Hydrogen in a hard sphere with an electric field and a magnetic field

In atomic units and without spin, H = ½(p + A)² − 1/r + 20z, with A = 2(−y, x, 0), in the continuum ball r < 1, with ψ = 0 at its wall. Enclose E, the lowest level with L_z = 0. Levels are counted within that sector.

Bounds are rounded outwards (lower ones and floors down, upper ones up). Gaps come from the printed numbers.

Split off U = 20z + 2(x² + y²), which is at least −20 in the ball. The rest, including 2L_z, separates, and local energies bound its first levels:
level | orbital | at least | with U = −20
1 | 1s | 2.37 | −17.63
2 | 2p | 8.22 | −11.78
3 | 3d | 14.96 | −5.04
4 | 2s | 16.57 | −3.43
5 | 4f | 22.89 | 2.89
6 | 3p | 27.47 | 7.47
7 | 5g | 32.03 | 12.03

Try f = (1 − r)Y(0, 0), where Y(ℓ, m) are normalized spherical harmonics with Condon–Shortley signs.
  zY(0, 0) = r[(√3/3)Y(1, 0)], and ⟨r⟩ = 1/2.
  (x² + y²)Y(0, 0) = r²[(2/3)Y(0, 0) − (2√5/15)Y(2, 0)], and ⟨r²⟩ = 2/7.
With ⟨½p²⟩ = 5 and ⟨1/r⟩ = 5/2, E ≤ 5 − 2.5 + 8/21 ≤ 2.89, and the variance is 42.72. Temple's bound E ≥ ⟨H⟩ − variance/(ρ − ⟨H⟩) needs a floor ρ under level 2 but above ⟨H⟩, and −11.78 is too low.

To raise it, replace U by sU − 20(1 − s), so that every level rises with s. A floor ρ for one level then stays valid at larger s. There, each negative root of (H − ρ)v = μ(H − ρ)²v in a basis gives a floor ρ + 1/μ for one of the levels below (Lehmann). With 105 polynomials, and each s chosen beforehand from their Ritz values:
s | floor used | new floors, from level 1 | seconds, given the matrices
0.2 | 12.03 for level 7 | −13.79, −7.79, −0.98, 0.62, 6.98, 11.50 | 0.006
0.4 | 11.50 for level 6 | −10.39, −3.95, 3.01, 4.62, 11.06 | 0.004
0.7 | 11.06 for level 5 | −5.95, 1.54, 8.64, 10.63 | 0.004
0.75 | 10.63 for level 4 | −5.28, 2.42, 9.53 | 0.004
1 | 9.53 for level 3 | −2.11, 6.69 | 0.004
With ρ = 6.69 as the floor for level 2, the single function f gives E ≥ 2.881 − 42.72/3.809 ≥ −9. Three orthogonal functions, each normalized, do better:
function | row of H | row of H² | coefficient
(1 − r)Y(0, 0) | 2.88, 6.17, −0.21 | 51.02, 79.72, 36.59 | 10
r(1 − r)Y(1, 0) | 6.17, 9.08, 6.67 | 79.72, 215.69, 181.94 | −4
r²(1 − r)Y(2, 0) | −0.21, 6.67, 16.98 | 36.59, 181.94, 531.38 | 1
That mixture has ⟨H⟩ ≈ −100.9/117 ≈ −0.86, ⟨H²⟩ ≈ 1983.1/117 ≈ 16.95 and variance 16.2, so −3.1 ≤ E ≤ −0.8.

Lehmann's lower bound is Temple's for the best mixture. Here it and Ritz's upper bound use polynomials in r, x, y and z that vanish at the wall, and Δ ≈ 8.80 is the distance to level 2.
degree | functions | Lehmann from 6.69 | Ritz | gap/Δ | seconds, given the matrices
1 | 1 | −9 | 3 | 1.4 | 0.004
2 | 3 | −2.9 | −0.9 | 0.23 | 0.004
3 | 6 | −2.20 | −1.85 | 0.040 | 0.005
4 | 10 | −2.116 | −2.071 | 0.0051 | 0.004
5 | 15 | −2.1091 | −2.1049 | 4.8e-4 | 0.005
7 | 28 | −2.108133 | −2.108082 | 5.8e-6 | 0.005
9 | 45 | −2.10809647 | −2.10809565 | 9.3e-8 | 0.006
The first floor, −11.78, is below E itself.

The best function has ⟨z⟩ ≈ −0.413 (f has 0) and ⟨x² + y²⟩ ≈ 0.137 (f has 0.190), and its largest weights are 0.5553 on Y(0, 0), 0.3678 on Y(1, 0), 0.0699 on Y(2, 0), 0.0066 on Y(3, 0) and 3.8e-4 on Y(4, 0) (uncertified).

Scaling the applied fields:
factor | steps in s | level 2's floor before | after | lower | upper
0.1 | 1 | 6.22 | 8.20 | 2.3199 | 2.3200
0.3 | 1 | 2.22 | 8.09 | 1.8973 | 1.8974
0.7 | 3 | −5.78 | 6.86 | −0.0093 | −0.0092
1 | 5 | −11.78 | 6.69 | −2.1081 | −2.1080
1.3 | 6 | −17.78 | 5.62 | −4.5860 | −4.5859